Delsarte–Yudin and Cohn–Woo three-point bounds for 55 axes on ℝP⁸ with the Gaussian core exp(−3r²)

N = 55 undirected axes in ℝ⁹ act as classical particles. Two at an angle θ have the distance r = sin θ. The energy E sums exp(−3r²) over all 1485 pairs, and E₀ is its minimum.

Bounds are rounded outwards (lower ones down, upper ones up). The percentages that pairs and triples leave or close come from the printed bounds.

With t = cos²θ, a pair has f(t) = exp(3t − 3). The zonal polynomials of ℝP⁸ are P₁ = (9t − 1)/8, P₂ = (143t² − 66t + 3)/80, P₃ = (221t³ − 195t² + 39t − 1)/64, P₄ = (969t⁴ − 1292t³ + 510t² − 60t + 1)/128, … By the addition theorem, each structure factor S_k = 1 + (2/55) Σ_pairs P_k(t) is a sum of squares. For h = Σ c_k P_k,
E = 1512.5 c₀ − 27.5 h(1) + Σ_pairs (f − h) + 27.5 Σ_(k≥1) c_k S_k,
so E₀ ≥ 1512.5 c₀ − 27.5 h(1) if h ≤ f and c₁, c₂, … ≥ 0.

Where should h touch f? The uniform moments are ⟨t^j⟩ = 1/9, 1/33, 5/429, … If S₁ to S_m vanished, a particle's 54 partners would have Σ t^j = 55⟨t^j⟩ − 1 = 46/9, 2/3, −14/39, … up to j = m. Rule m, the Gauss or Radau quadrature for these sums, puts w partners at each root t of a polynomial. As f's derivatives are nonnegative, its Hermite interpolant there is an h ≤ f. Each has c_k ≥ 0, and proves E₀ ≥ 27.5 Σ w f. The last column is the rule's own 1 + Σ w P_(m+1)(t), which no real configuration can make negative. All entries are calculated from the unrounded t and w.
m | polynomial | t (w) | f(t) | lower bound | S_(m+1)
1 | 243t − 23 | 0.095 (54) | 0.06614 | 98.21 | −0.33
2 | t(23t − 3) | 0 (14.81), 3/23 (39.19) | 0.04979, 0.07363 | 99.6273 | 1.5
At m = 3, 13t² + 30t − 3 has a root outside (0, 1). Rule 2 has S₄ = 0.89, S₅ = 0.90, S₆ = 1.1, S₇ = 0.89, S₈ = 1.1, and nothing negative up to k = 14, so by duality those degrees add nothing.

For an explicit h of degree 2, round the nodes to 0, 0.13, 0.13 (doubled where h is tangent). Calculated unrounded and shown to 7 decimals, f's divided differences are
order 0: 0.0497871, 0.0735345, 0.0735345
order 1: 0.1826729, 0.2206036
order 2: 0.291775
h = 0.0497871 + 0.1826729t + 0.291775t(t − 0.13)
= 0.0497871 + 0.1447421t + 0.291775t²
= 0.0747112 + 0.2483622 P₁ + 0.1632307 P₂.
Here f − h = t(t − 0.13)² f⁽³⁾(ξ)/6 ≥ 0, h(1) = 0.486304 and E₀ ≥ 99.627.

Could real particles follow rule 2? Call its shells A, B. The polynomials ℓ_a = Σ ℓ_ak P_k that are 1 on shell a and 0 on the others are 0.1481 − 6.8148 P₁, 0.8519 + 6.8148 P₁. Sums of their products would be uniform averages, so a pair in shell c, at t, would carry 55 Σ ℓ_ak ℓ_bk P_k(t)/n_k − ℓ_a(1)δ_bc − ℓ_b(1)δ_ac triangles with the other sides a and b, where n_k = 1, 44 counts harmonics. The table uses the unrounded t and ℓ.
ab on c | Gram determinant (best signs) | count
AA on A | 1 | 7.284
AB on A | 0.87 | 6.531
BB on A | 0.739 | 32.654
AA on B | 0.87 | 2.469
AB on B | 0.739 | 12.346
BB on B | 0.703 | 25.84
The counts aren't all integers.

For three distinct particles x, y, z let u = x·y, v = x·z, p = y·z − uv and q = (1 − u²)(1 − v²). The zonal polynomials of the azimuths about x become Q₀ = 1, Q₁ = p, Q₂ = (8p² − q)/7, Q₃ = (10p³ − 3pq)/7, Q₄ = (40p⁴ − 20p²q + q²)/21, Q₅ = (56p⁵ − 40p³q + 5pq²)/21, … Averaged over triples, for i, j of the parity of k, M_k[i, j] = 53⟨u^i v^j Q_k⟩ + ⟨u^(i+j) (1 − u²)^k⟩ is positive semidefinite, by the same addition theorem, and the Gram determinant requires q ≥ p². A semidefinite program adds this up to total degree D, and interval arithmetic verifies its bound (D = 20 lost precision and is left out).
D | moments | nearest shells t (w) with w > 0.06, uncertified | lower bound | seconds
8 | 14 | 0 (14.8), 0.13 (39.2) | no gain | 0.3
12 | 33 | 0 (14.8), 0.13 (39.2) | no gain | 0.6
16 | 63 | 0 (14.8), 0.13 (39.2) | no gain | 1.5

The best of 1000 numerical descents has, numerically, 7 kinds of site, with t from 9×10⁻⁶ to 0.211. Its verified energy gives 99.6273 ≤ E₀ ≤ 99.7107. Random positions average 114.49, so the correlation energy (the amount that the upper bound saves) is 14.78. Pairs alone leave 0.56% of the correlation energy. Triples close 0% of that at D = 8, 0% at D = 12 and 0% at D = 16, leaving 0.56%.